Ising asymmetric ladder, with J₁, J₂, J₃, J₄, J₅ and h

Each cell of an infinite asymmetric ladder has spins a and b, each ±1. A prime marks a spin of the previous cell, and a double prime one of the cell before that. The energy is the sum over cells of w = J₁ab + J₂aa′ + J₃bb′ + J₄aba′b′ + J₅aa″ − h(a + b). Bound the least energy per cell, E₀, over all sequences, for (J₁, J₂, J₃, J₄, J₅, h) = (7, −7, −2, 6, 7, 18), (1, 1, 1, 2, 1, 2) and (1, 2, −1, −1, 2, 1).

Write a cell (a, b) as U = ++, X = +−, Y = −+ or D = −−. A sequence is a walk v → v′ on 16 states, the last two cells, and w(x) is the cost of appending x. For any function u, u(v′) − u(v) telescopes, so E₀ ≥ min [w + u(v′) − u(v)] over all steps. Any cycle's mean cost is an upper bound, and the best u reaches the minimum mean cycle.

For (7, −7, −2, 6, 7, 18), no step is cheaper than appending U to YX, so E₀ ≥ 7 − 7 + 2 − 6 − 7 − 36 = −47. Let fₖ(v) = min [w + fₖ₋₁(v′)], with f₀ = 0, be the least cost of k steps from v.

v | w(U) | w(X) | w(Y) | w(D) | f₁ | f₂ | f₃ | f₄
UU | −25 | −11 | −15 | 51 | −25 | −50 | −77 | −108
UX | −33 | −3 | 1 | 35 | −33 | −58 | −83 | −110
UY | −23 | 15 | −17 | 25 | −23 | −62 | −93 | −118
UD | −7 | −1 | −25 | 33 | −25 | −62 | −101 | −126
XU | −25 | −11 | −15 | 51 | −25 | −50 | −77 | −108
XX | −33 | −3 | 1 | 35 | −33 | −58 | −83 | −110
XY | −23 | 15 | −17 | 25 | −23 | −62 | −93 | −118
XD | −7 | −1 | −25 | 33 | −25 | −62 | −101 | −126
YU | −39 | −25 | −1 | 65 | −39 | −64 | −89 | −116
YX | −47 | −17 | 15 | 49 | −47 | −72 | −97 | −124
YY | −37 | 1 | −3 | 39 | −37 | −76 | −101 | −126
YD | −21 | −15 | −11 | 47 | −21 | −62 | −87 | −112
DU | −39 | −25 | −1 | 65 | −39 | −64 | −89 | −116
DX | −47 | −17 | 15 | 49 | −47 | −72 | −97 | −124
DY | −37 | 1 | −3 | 39 | −37 | −76 | −101 | −126
DD | −21 | −15 | −11 | 47 | −21 | −62 | −87 | −112

Cutting the walk into free pieces of k steps gives E₀ ≥ min fₖ/k = −47, −38, −101/3, −63/2. Karp's algorithm finds the cycle (UUYY), which gives E₀ ≤ −27, leaving gaps of 27%, 15%, 9.0%, 6.1%. Gaps are relative to the full range of the energy per cell, from the minimum to the maximum mean cycle, 74. Take u = min [fₖ + 27k] over k = 0 to 4. Then no excess Δ = w + u(v′) − u(v) + 27 is negative:

v | u | Δ(U) | Δ(X) | Δ(Y) | Δ(D)
UU | 0 | 2 | 10 | 0 | 58
UX | −6 | 0 | 24 | 22 | 48
UY | −12 | 4 | 34 | 0 | 56
UD | −20 | 28 | 26 | 0 | 72
XU | 0 | 2 | 10 | 0 | 58
XX | −6 | 0 | 24 | 22 | 48
XY | −12 | 4 | 34 | 0 | 56
XD | −20 | 28 | 26 | 0 | 72
YU | −12 | 0 | 8 | 26 | 84
YX | −20 | 0 | 24 | 50 | 76
YY | −22 | 0 | 30 | 24 | 80
YD | −8 | 2 | 0 | 2 | 74
DU | −12 | 0 | 8 | 26 | 84
DX | −20 | 0 | 24 | 50 | 76
DY | −22 | 0 | 30 | 24 | 80
DD | −8 | 2 | 0 | 2 | 74

Δ vanishes along YY → YU → UU → UY → YY, which repeats (UUYY), so E₀ = J₃ − J₅ − h = −27. No other cycle ties. A cheapest fault, …(UUYY) UUUYY (UUYY)…, pays 2 on UU → UU. Now vary h ≥ 0 alone. As E₀ is concave, certificates at the crossings and limits (not shown) prove the whole table.

a ground state | E₀ | range
(UXDY) | −13 | 0 ≤ h ≤ 5/2
(UXUYY) | (−55 − 4h)/5 | 5/2 ≤ h ≤ 10
(UUYY) | −9 − h | 10 ≤ h ≤ 20
(U) | 11 − 2h | h ≥ 20

For (1, 1, 1, 2, 1, 2), no step is cheaper than appending U to YX, so E₀ ≥ 1 + 1 − 1 − 2 − 1 − 4 = −6.

v | w(U) | w(X) | w(Y) | w(D) | f₁ | f₂ | f₃ | f₄
UU | 2 | −2 | −4 | 4 | −4 | −8 | −12 | −16
UX | −4 | 4 | −2 | 2 | −4 | −8 | −12 | −16
UY | −4 | 0 | 2 | 2 | −4 | −8 | −12 | −16
UD | −2 | −2 | −4 | 8 | −4 | −10 | −14 | −18
XU | 2 | −2 | −4 | 4 | −4 | −8 | −12 | −16
XX | −4 | 4 | −2 | 2 | −4 | −8 | −12 | −16
XY | −4 | 0 | 2 | 2 | −4 | −8 | −12 | −16
XD | −2 | −2 | −4 | 8 | −4 | −10 | −14 | −18
YU | 0 | −4 | −2 | 6 | −4 | −8 | −12 | −16
YX | −6 | 2 | 0 | 4 | −6 | −10 | −14 | −18
YY | −6 | −2 | 4 | 4 | −6 | −10 | −14 | −18
YD | −4 | −4 | −2 | 10 | −4 | −10 | −14 | −18
DU | 0 | −4 | −2 | 6 | −4 | −8 | −12 | −16
DX | −6 | 2 | 0 | 4 | −6 | −10 | −14 | −18
DY | −6 | −2 | 4 | 4 | −6 | −10 | −14 | −18
DD | −4 | −4 | −2 | 10 | −4 | −10 | −14 | −18

So E₀ ≥ min fₖ/k = −6, −5, −14/3, −9/2. Karp's algorithm finds the cycle (UXUY), which gives E₀ ≤ −4, leaving gaps of 14%, 7.1%, 4.8%, 3.6%. Gaps are relative to the full range, 14. Take u = min [fₖ + 4k] over k = 0 to 4. Then no excess Δ = w + u(v′) − u(v) + 4 is negative:

v | u | Δ(U) | Δ(X) | Δ(Y) | Δ(D)
UU | 0 | 6 | 2 | 0 | 6
UX | 0 | 0 | 8 | 2 | 4
UY | 0 | 0 | 2 | 4 | 4
UD | −2 | 4 | 2 | 0 | 12
XU | 0 | 6 | 2 | 0 | 6
XX | 0 | 0 | 8 | 2 | 4
XY | 0 | 0 | 2 | 4 | 4
XD | −2 | 4 | 2 | 0 | 12
YU | 0 | 4 | 0 | 2 | 8
YX | −2 | 0 | 8 | 6 | 8
YY | −2 | 0 | 2 | 8 | 8
YD | −2 | 2 | 0 | 2 | 14
DU | 0 | 4 | 0 | 2 | 8
DX | −2 | 0 | 8 | 6 | 8
DY | −2 | 0 | 2 | 8 | 8
DD | −2 | 2 | 0 | 2 | 14

Δ vanishes along UY → YU → UX → XU → UY, which repeats (UXUY), so E₀ = −J₄ − h = −4. No other cycle ties. A cheapest fault, …(UXUY) UY (UXUY)…, pays 2 on YU → UY. Now vary h ≥ 0 alone.

a ground state | E₀ | range
(UXDY) | −3 | 0 ≤ h ≤ 1
(UXUY) | −2 − h | 1 ≤ h ≤ 6
(UUY) | −4h/3 | 6 ≤ h ≤ 9
(U) | 6 − 2h | h ≥ 9

For (1, 2, −1, −1, 2, 1), no step is cheaper than appending Y to UU, so E₀ ≥ −1 − 2 − 1 + 1 − 2 = −5.

v | w(U) | w(X) | w(Y) | w(D) | f₁ | f₂ | f₃ | f₄
UU | 1 | 5 | −5 | −1 | −5 | −8 | −13 | −16
UX | 5 | 1 | −5 | −1 | −5 | −8 | −13 | −16
UY | −1 | −1 | −3 | 5 | −3 | −8 | −11 | −16
UD | −1 | −1 | 1 | 1 | −1 | −4 | −9 | −12
XU | 1 | 5 | −5 | −1 | −5 | −8 | −13 | −16
XX | 5 | 1 | −5 | −1 | −5 | −8 | −13 | −16
XY | −1 | −1 | −3 | 5 | −3 | −8 | −11 | −16
XD | −1 | −1 | 1 | 1 | −1 | −4 | −9 | −12
YU | −3 | 1 | −1 | 3 | −3 | −8 | −11 | −16
YX | 1 | −3 | −1 | 3 | −3 | −8 | −11 | −16
YY | −5 | −5 | 1 | 9 | −5 | −8 | −13 | −16
YD | −5 | −5 | 5 | 5 | −5 | −8 | −13 | −16
DU | −3 | 1 | −1 | 3 | −3 | −8 | −11 | −16
DX | 1 | −3 | −1 | 3 | −3 | −8 | −11 | −16
DY | −5 | −5 | 1 | 9 | −5 | −8 | −13 | −16
DD | −5 | −5 | 5 | 5 | −5 | −8 | −13 | −16

So E₀ ≥ min fₖ/k = −5, −4, −13/3, −4. Karp's algorithm finds the cycle (UUYY), which gives E₀ ≤ −4, leaving gaps of 9.1%, 0, 3.0%, 0. Gaps are relative to the full range, 11. Take u = min [fₖ + 4k] over k = 0 to 4. Then no excess Δ = w + u(v′) − u(v) + 4 is negative:

v | u | Δ(U) | Δ(X) | Δ(Y) | Δ(D)
UU | −1 | 5 | 9 | 0 | 4
UX | −1 | 9 | 5 | 0 | 4
UY | 0 | 3 | 3 | 0 | 8
UD | 0 | 3 | 3 | 4 | 4
XU | −1 | 5 | 9 | 0 | 4
XX | −1 | 9 | 5 | 0 | 4
XY | 0 | 3 | 3 | 0 | 8
XD | 0 | 3 | 3 | 4 | 4
YU | 0 | 0 | 4 | 3 | 7
YX | 0 | 4 | 0 | 3 | 7
YY | −1 | 0 | 0 | 5 | 13
YD | −1 | 0 | 0 | 9 | 9
DU | 0 | 0 | 4 | 3 | 7
DX | 0 | 4 | 0 | 3 | 7
DY | −1 | 0 | 0 | 5 | 13
DD | −1 | 0 | 0 | 9 | 9

Δ vanishes along YY → YU → UU → UY → YY, which repeats (UUYY), so E₀ = J₃ − J₅ − h = −4. Other cycles, such as (XXYY), have no excess either. In all, 8 steps on 7 states lie on such cycles. The largest eigenvalue of their adjacency matrix is the root 1.1892 of x⁴ − 2, whose logarithm, 0.173, is the residual entropy per cell. Now vary h ≥ 0 alone.

a ground state | E₀ | range
(XXYY) | −4 | 0 ≤ h ≤ 1
(UUYY) | −3 − h | 1 ≤ h ≤ 4
(UUY) | (−5 − 4h)/3 | 4 ≤ h ≤ 7
(U) | 3 − 2h | h ≥ 7